Positive kernels for the spin-3/2 chain with Heisenberg couplings 1/r³ and short-range Heisenberg bonds

Each site n ∈ ℤ has a spin Sₙ of length 3/2 (ħ = 1), and

H = Σₙ Σᵣ J(r) Sₙ·Sₙ₊ᵣ + Σₙ [−0.25 Sₙ·Sₙ₊₁],

with J(r) = 1/r³ for every r ≥ 1. Bound the ground-state energy per site, e, with no cut-off on the range.

Bounds are rounded outwards (lower ones down, upper ones up), and each term of a lower bound, such as the self-energy, is rounded down. Gaps and percentages come from the printed numbers.

For a block of ℓ adjacent spins with total spin T, let Q(ℓ) = T² ≥ 0. Summed over positions, it holds each pair at distance r < ℓ with weight 2(ℓ − r), and each Sₙ² with weight ℓ. Since J = 1, 1/8, 1/27, 1/64, 1/125, 1/216, … is convex, the numbers a(ℓ) = [J(ℓ − 1) − 2J(ℓ) + J(ℓ + 1)]/2 are positive: a(4) ≈ 0.00689, a(5) ≈ 0.00213, a(6) ≈ 0.000828, a(7) ≈ 0.000376, …. Per site, the sum of a(ℓ)Q(ℓ) over ℓ ≥ 4 is ½G(0) Sₙ² + Σᵣ G(r) Sₙ·Sₙ₊ᵣ, where G equals J for r ≥ 3 and continues inwards along a straight line, G(2) = 101/1728, G(1) = 23/288 and G(0) = 175/1728. G is called a positive kernel because this operator is nonnegative. Odd blocks have half-integer spin and Q ≥ 3/4, so it is even at least (3/4)[a(5) + a(7) + …] ≥ 0.0020.

Taking that operator out of H leaves J − G = 265/288 at r = 1 and 115/1728 at r = 2, the short-range terms, and the self-energy −(175/3456) Sₙ² = −875/4608. Apart from that constant, this is the sum of the translates of

K = (193/576) (S₁·S₂ + S₂·S₃) + (115/1728) S₁·S₃,

and so at least K's lowest level per site. The sectors of K begin at −3589/2304 ≈ −1.558 for total spin ½ (2 multiplets), −1429/768 ≈ −1.8607 for 3/2 (4), −2357/2304 ≈ −1.023 for 5/2 (3), 115/768 ≈ 0.150 for 7/2 (2) and 1273/768 ≈ 1.658 for 9/2 (1). So e ≥ −1.8607 − 0.1899 + 0.002 = −2.0486.

A matrix-product state of bond dimension 24, with blocks of over 49 spins bounded piecewise by Cauchy–Schwarz, gives e ≤ −1.935. It has ⟨Q(4)⟩ = 2.31, ⟨Q(5)⟩ = 3.41, ⟨Q(6)⟩ = 2.54, ⟨Q(7)⟩ = 3.37 and ⟨Q(12)⟩ = 2.86. Its Σ a(ℓ)[⟨Q(ℓ)⟩ − min Q(ℓ)] over 4 ≤ ℓ ≤ 49 is 0.026, which is 23% of the gap from −1.935 down to −2.0486.

Using only blocks with ℓ ≥ 6 gives G(0), …, G(4) ≈ 0.02485, 0.0215, 0.0181, 0.0147, 0.01137, so J − G ≈ 0.9785, 0.1069, 0.0223, 0.0043. Sharing each remaining term unevenly among its copies on five spins gives

K = 0.1 S₁·S₂ + 0.26425 S₂·S₃ + 0.26425 S₃·S₄ + 0.1 S₄·S₅ + 0.1069 S₂·S₄ + 0.01115 S₁·S₄ + 0.01115 S₂·S₅ + 0.0043 S₁·S₅.

The lowest sectors of K begin at −1.847 for total spin ½, −1.93373 for 3/2, −1.715 for 5/2 and −1.411 for 7/2. So e ≥ −1.9338 − 0.0466 (self-energy) + 0.0004 (odd blocks) − 0.0003 (rounding of the couplings) = −1.9803.

Below, couplings that fit in a cluster are bounded by minimizing over density matrices with equal left and right marginals. The longer ones are each set to their least value, −3.75 J(r), or absorbed in a kernel that equals J at those distances. It is the straight line, or an optimized one that may hold any squares of weighted sums of 25 adjacent spins and reweight the odd blocks. A gap is the distance to −1.935 as a fraction of |e| ≈ 1.935.

spins | ΣJ beyond the cluster | bond by bond | gap | straight line | gap | optimized | gap | its time
3 | 0.077 | −2.258 | 17% | −2.0486 | 5.9% | −2.040 | 5.4% | 0.09 s
4 | 0.040 | −2.230 | 15% | −2.0486 | 5.9% | −2.040 | 5.4% | 0.1 s
5 | 0.024 | −2.057 | 6.3% | −1.980 | 2.3% | −1.978 | 2.2% | 0.3 s
6 | 0.016 | −2.050 | 5.9% | −1.980 | 2.3% | −1.978 | 2.2% | 6 s

Altogether −1.978 ≤ e ≤ −1.935. The lower bound comes from the table's optimized entry for five spins, by a separate certificate that is not printed. On six spins the optimized kernel leaves a gap of 0.043, 2.7 times smaller than the 0.115 from bounding far bonds one by one. The kernels there, and the uncertified means of Sₙ·Sₙ₊ᵣ, are:

r | J | straight-line G | optimized G | mean with the optimized G | in the trial state
0 | – | 0.0149 | 0.0246 | – | –
1 | 1.0 | 0.0132 | 0.0229 | −2.895 | −2.822
2 | 0.13 | 0.0115 | 0.0198 | 1.959 | 1.769
3 | 0.037 | 0.0098 | 0.0159 | −1.879 | −1.414
4 | 0.016 | 0.0081 | 0.0118 | 1.959 | 1.143
5 | 0.0080 | 0.0063 | 0.0079 | −2.895 | −0.987